Making a bootstrap see the offset charge of a Cooper-pair box with Josephson energy −6 cos φ − 0.5 cos 3φ

An island has H = 4(n − g)² + V in units of e²/2C, with V = −6 cos φ − 0.5 cos 3φ and offset charge g = 0.5. The phase has period 2π, and n = −i d/dφ counts Cooper pairs, with no cut-off. Bound the ground energy E₀.

Bounds, including those on ε and the shift, are rounded outwards (lower ones down, upper ones up). Gaps and percentages come from the printed numbers.

The charging energy is 4n² − 4n + 1. With u = exp(iφ), n − g has the same commutators as n, so squares alone can't prove more than the ground energy at g = 0. But charges are integers, which makes P = n(n − 1) nonnegative.

The bound that ignores the offset is min ε, where ε is the local energy of any exp F at g = 0. Take
  F = 0.84 cos φ
  ∂F = −0.84 sin φ
  ε = −1.4112 − 2.64 cos φ + 1.4112 cos 2φ − 0.5 cos 3φ
A sum of squares proves ε ≥ −3.15, so E₀ ≥ −3.15. On the charge states −1, 0, 1, 2,
  H = [9, −3, 0, −0.25; −3, 1, −3, 0; 0, −3, 1, −3; −0.25, 0, −3, 9],
and the vector (0.26, 1, 1, 0.26) gives E₀ ≤ −2.780.

Level L imposes ⟨O†O⟩ ≥ 0 on products of up to L of V's exponentials, or up to L − 1 and one charge, and ⟨O†PO⟩ ≥ 0 on products of up to L − 1. The duals are checked exactly. The gap is the distance to the best upper bound, relative to the shift E₀(g) − E₀(0) ≈ 0.0477.

L | free moments | lower bound without P | with P | gap | seconds
1 | 9 | −3.257 | −3.257 | 9.2 | 0.02
2 | 26 | −2.870 | −2.833 | 0.28 | 0.04
3 | 44 | −2.867341 | −2.8196464 | 1.5×10⁻⁴ | 0.1
4 | 62 | −2.867330042 | −2.819639069 | 6.3×10⁻⁸ | 0.3

A trial state with |n| ≤ 30 gives E₀ ≤ −2.819639066. At g = 0, the last bound without P and a similar trial state put E₀(0) in [−2.867330042, −2.867330000], so the shift lies in [0.047690931, 0.047690976]. At level 2 the heaviest term with P is about 1.4 O†PO, with O ≈ 1 − 0.3u − 0.3u⁻¹, rounded to tenths and without any smaller terms.

kept at level 3 (selected cases) | lower bound | part of the full gain
no P | −2.86735 | 0%
only ⟨P⟩ ≥ 0 | −2.86735 | 0%
⟨O†PO⟩ with up to one exponential | −2.83024 | 77.8%
everything | −2.81965 | 100%

The last optimum without P has ⟨n⟩ = g and ⟨n(n − 1)⟩ = 0.10, so ⟨P⟩ ≥ 0 by itself doesn't exclude it.

As the offset varies:

g | E₀, from level 3 and a trial state
0.1 | [−2.86299, −2.86288]
0.2 | [−2.85127, −2.85114]
0.3 | [−2.836500, −2.836412]
0.4 | [−2.824328, −2.824307]